Confining the equilibrium size of ¹Σg⁺ in two electrons on seven charges 1/3 (line)

Two electrons move in the continuum around fixed point charges: X(1), X(2), X(3), X(4), X(5), X(6) and X(7) lie on a line in that order, with spacing R. In atomic units Ĥ = h₁ + h₂ + 1/r₁₂ + C/R, with h = −∇²/2 − (1/3)/r_X(1) − (1/3)/r_X(2) − (1/3)/r_X(3) − (1/3)/r_X(4) − (1/3)/r_X(5) − (1/3)/r_X(6) − (1/3)/r_X(7). Here C/R is the centres' exact repulsion, so C is 6·(1/9)/1 + 5·(1/9)/2 + 4·(1/9)/3 + 3·(1/9)/4 + 2·(1/9)/5 + (1/9)/6 ≈ 1.239. The point group is D∞h, of whose rotations about the z axis only multiples of 45° are used to sort the states. E(R) is the lowest level in ¹Σg⁺ (totally symmetric). Where is its minimum, with the shape held fixed?

Bounds are rounded outwards (lower ones down, upper ones up), C is rounded down in the bound for small R, and each chord's constant term comes from its rounded slope. Gaps and percentages come from the printed numbers, and the gaps are rounded up.

At each size, h is replaced by certified lower bounds on its levels, and 1/r₁₂ by the smaller (Q r₁₂ Q)⁻¹ on a set Q of orbital pairs. That is Bazley's lower bound on E, and it also gives a ρ below the next level. A normalized ψ of K correlated Gaussians gives the upper bound λ, with residual r = (Ĥ − λ)ψ. For a shift c that makes Ĥ + c positive, (Ĥ − E)(Ĥ − ρ)/(Ĥ + c) ≥ 0. This weighted form of Temple's inequality puts E within the gap μ(ρ + c)/(ρ − λ) of λ, for a certified μ ≥ ⟨r|(Ĥ + c)⁻¹|r⟩, rounded up far enough to cover the rounding of λ. An uncertified scan with a small basis locates the well and guides the choice of sizes. At R = 2.05, where ρ = −0.199 and c = 0.976:

K | λ | weighted gap
8 | −0.3266 | 0.00959·0.777/0.1276 ≤ 0.0584
16 | −0.3299 | 0.00269·0.777/0.1309 ≤ 0.0160
32 | −0.33078 | 0.000654·0.777/0.13178 ≤ 0.00386
64 | −0.330991 | 9.32×10⁻⁵·0.777/0.131991 ≤ 0.000549
128 | −0.3310217 | 1.07×10⁻⁵·0.777/0.1320217 ≤ 0.0000630
256 | −0.33102509 | 9.87×10⁻⁷·0.777/0.13202509 ≤ 0.00000581

The well's lowest upper bound is U = −0.33102509, at R = 2.05. Other sizes, each with its own c, can do with fewer Gaussians where they lie well above that:

R | Bazley | ρ | K | λ | weighted gap | best lower bound L | seconds
0.7 | −0.0410 | 0.385 | 8 | −0.0226 | 0.0104·1.966/0.4076 ≤ 0.0502 | −0.0410 | 15
1.4 | −0.3115 | −0.089 | 32 | −0.30708 | 0.000496·1.197/0.21808 ≤ 0.00273 | −0.30981 | 19
1.85 | −0.3319 | −0.179 | 128 | −0.3296214 | 1.01×10⁻⁵·0.832/0.1506214 ≤ 0.0000558 | −0.3296772 | 43
1.99 | −0.3332 | −0.194 | 256 | −0.33092642 | 9.59×10⁻⁷·0.804/0.13692642 ≤ 0.00000564 | −0.33093206 | 130
2.026 | −0.3333 | −0.197 | 256 | −0.33101428 | 1.09×10⁻⁶·0.792/0.13401428 ≤ 0.00000645 | −0.33102073 | 140
2.05 | −0.3334 | −0.199 | 256 | −0.33102509 | 9.87×10⁻⁷·0.777/0.13202509 ≤ 0.00000581 | −0.33103090 | 130
2.065 | −0.3330 | −0.200 | 256 | −0.33101341 | 1.20×10⁻⁶·0.781/0.13101341 ≤ 0.00000716 | −0.33102057 | 140
2.105 | −0.3332 | −0.203 | 256 | −0.33091762 | 9.96×10⁻⁷·0.769/0.12791762 ≤ 0.00000599 | −0.33092361 | 130
2.27 | −0.3308 | −0.212 | 128 | −0.3296702 | 1.08×10⁻⁵·0.743/0.1176702 ≤ 0.0000682 | −0.3297384 | 46
3 | −0.3161 | −0.231 | 16 | −0.3142 | 0.00255·0.637/0.0832 ≤ 0.0196 | −0.3161 | 31
6.5 | −0.2393 | −0.210 | 8 | −0.2342 | 0.00482·0.56/0.0242 ≤ 0.1116 | −0.2393 | 29

Scaling lengths by R turns R²Ĥ into a kinetic energy plus R times a fixed potential, so R²E is concave and lies above its chords. Between sizes a and b, R²(E − U) is therefore at least its own chord less |U|(R − a)(b − R). Give each size with L > U the reach w = R√((L − U)/|U|), rounded down. By Cauchy–Schwarz, E stays above U between two sizes whose reaches add up to more than the step between them:

R | L − U | w | w + next w, against the step
0.7 | 0.29002509 | 0.655 | 1.009 > 0.7
1.4 | 0.02121509 | 0.354 | 0.472 > 0.45
1.85 | 0.00134789 | 0.118 | 0.1513 > 0.14
1.99 | 0.00009303 | 0.0333 | 0.04065 > 0.036
2.026 | 0.00000436 | 0.00735 | —
2.05 | −0.00000581 | no reach | —
2.065 | 0.00000452 | 0.00763 | 0.04443 > 0.04
2.105 | 0.00010148 | 0.0368 | 0.1778 > 0.165
2.27 | 0.00128669 | 0.141 | 0.778 > 0.73
3 | 0.01492509 | 0.637 | 4.057 > 3.5
6.5 | 0.09172509 | 3.42 | —

For small R, uniting the centres and dropping the electrons' repulsion (1s², charge 7/3) gives E ≥ −49/9 + 1.2388/R, which is at least 0.74 up to R = 0.2. Its reach there is 0.359, and 1.014 > 0.5 joins it to R = 0.7. Over R ≤ 6.5, then, E is lowest between R = 2.026 and 2.065 (±0.95%), which proves a local minimum. The chords there, rounded down to R²E ≥ 1.37843632 − 1.35102131R and 1.39531647 − 1.35925553R, keep E above −0.3310379 and −0.3310317, so that minimum is in [−0.3310379, −0.33102509]. Reaching R = 6.5 from there costs at least 0.09172509. The minimum is between 0.21991397 and 0.2199268 below separated centres with one 1s electron on a charge 1/3 and one 1s electron on another charge 1/3 (−1/18 − 1/18 = −1/9), a depth known to ±0.0029%. Other ways of breaking up, or of changing shape, may lie lower. Bazley's bounds alone first exceed U at R = 1.4 and 2.27, going outwards.